Casimir inequalities for a spin-(½, 1, ½) Heisenberg strip with three sites, two triangles and three squares per cell

Each cell n ∈ ℤ has spins aₙ, bₙ and cₙ of lengths ½, 1 and ½ (ħ = 1), and

H = Σₙ [aₙ·cₙ + aₙ·aₙ₊₁ + cₙ·cₙ₊₁ + aₙ·bₙ₊₁ + bₙ·aₙ₊₁ + bₙ·cₙ₊₁ + cₙ·bₙ₊₁].

Bound the ground-state energy per cell, e, in exact rationals by adding angular momenta.

Bounds and percentage ranges are rounded outwards (lower ends down, upper ends up), but a fraction's decimal after ≈ is rounded to the nearest. The gap and percentages come from the printed bounds.

Averaged over n, let x = ⟨aₙ·cₙ⟩, y = ⟨aₙ·aₙ₊₁ + cₙ·cₙ₊₁⟩/2 and z = ⟨aₙ·bₙ₊₁ + bₙ·aₙ₊₁ + bₙ·cₙ₊₁ + cₙ·bₙ₊₁⟩/4, so that e = x + 2y + 4z. A block here is two groups of spins, with one coupling inside each and one between them. The pairs in a group of total length A add up to [A(A + 1) − Σs(s + 1)]/2, and groups of lengths A ≥ B have a scalar product in [−B(A + 1), AB]. A block's lowest level, averaged over its images under the lattice's symmetries, is a linear inequality on the means, and a linear program combines these.

Single bonds give x ≥ −3/4, y ≥ −3/4 and z ≥ −1, so e ≥ −3/4 − 3/2 − 4 = −25/4 = −6.25.

Blocks of three spins:
- With a₁ + c₁ of length 0 or 1, b₂·(a₁ + c₁) + 2 a₁·c₁ is at least 0 − 3/2 = −3/2 or −2 + 1/2 = −3/2, so x + z ≥ −3/4 (the last optimum had −7/4).
- a₂·(a₁ + b₁) ≥ −½×(3/2 + 1), so y + z ≥ −5/4 (was −7/4).
- a₂·(b₁ + b₃) ≥ −½×(2 + 1), so z ≥ −3/4 (was −1).
Then e = (x + z) + 2(y + z) + z ≥ −3/4 − 5/2 − 3/4 = −4. An optimal point is x = 0, y = −1/2, z = −3/4.

Blocks of four spins:
- With a₂ + c₂ of length 0 or 1, (b₁ + b₃)·(a₂ + c₂) + 3 a₂·c₂ is at least 0 − 9/4 = −9/4 or −3 + 3/4 = −9/4, so 3x + 4z ≥ −9/4 (was −3).
- a₂·(a₁ + b₁ + a₃) ≥ −½×(2 + 1), so 2y + z ≥ −3/2 (was −7/4).
- c₂·(b₁ + c₁ + b₃) ≥ −½×(5/2 + 1), so y + 2z ≥ −7/4 (was −2).
Then e = (1/3)(3x + 4z) + (4/9)(2y + z) + (10/9)(y + 2z) ≥ −3/4 − 2/3 − 35/18 = −121/36 ≈ −3.3611. An optimal point is x = 5/36, y = −5/12, z = −2/3.

Blocks of five spins:
- a₂·(a₁ + b₁ + a₃ + b₃) ≥ −½×(3 + 1), so y + z ≥ −1 (was −13/12).
Then e = (1/3)(3x + 4z) + (4/3)(y + z) + (2/3)(y + 2z) ≥ −3/4 − 4/3 − 7/6 = −13/4 = −3.25. An optimal point is x = 1/4, y = −1/4, z = −3/4. Such blocks of six gain nothing in x, y and z alone.

All two-group blocks of up to six among nine consecutive spins (ordered a₁, b₁, c₁, a₂, …), with 12 unknowns, stay at −13/4.

From above, take products of blocks in which two groups at full length are coupled to their least total spin. The projection theorem gives the moments, and a bond between blocks has their product. Periods of 1, 2 and 3 cells were searched.
- Single spins, repeated every two cells: point a₁, b₁, c₁ up and a₂, b₂, c₂ down. Then x = 1/4, y = −1/4 and z = −1/2, so e ≤ −9/4 = −2.25.
- Pairs: nothing lower was found.
- Up to four spins: nothing lower was found.

Numerically, locally translation-invariant density matrices on 9 spins certify e ≥ −3.088 (0.8 s for the best cluster tried), and a matrix-product state of bond dimension 32 certifies e ≤ −2.934 (1 s). The gap between the rational bounds −13/4 and −9/4 is 1.00, about 34% of |e| ≈ 2.934. By the numerical bounds, the rational lower bound's own error is 16 to 32% of that gap.

The matrix-product state has x = 0.2263, y = −0.2846 and z = −0.6478 (uncertified). Its excess over −13/4, which includes its own error, is the sum of each inequality's slack times its multiplier:

inequality | slack | multiplier | product
3x + 4z ≥ −9/4 | 0.3377 | 1/3 | 0.1126
y + z ≥ −1 | 0.0676 | 4/3 | 0.0901
y + 2z ≥ −7/4 | 0.1698 | 2/3 | 0.1132

These products, from the rounded means, add up to 0.3159.

With coupling J on the z bonds, e = x + 2y + 4Jz. Other blocks then matter too:
- a₂·(a₁ + a₃) ≥ −½×(1 + 1), so y ≥ −1/2.
- a₂·(a₁ + c₂ + a₃) ≥ −½×(3/2 + 1), so x + 2y ≥ −5/4.

J | optimal x, y, z | e ≥
0 to 1/3 | −1/4, −1/2, −3/8 | −5/4 − (3/2)J
1/3 to 5/6 | −1/12, −1/2, −1/2 | −13/12 − 2J
5/6 to 4 | 1/4, −1/4, −3/4 | −1/4 − 3J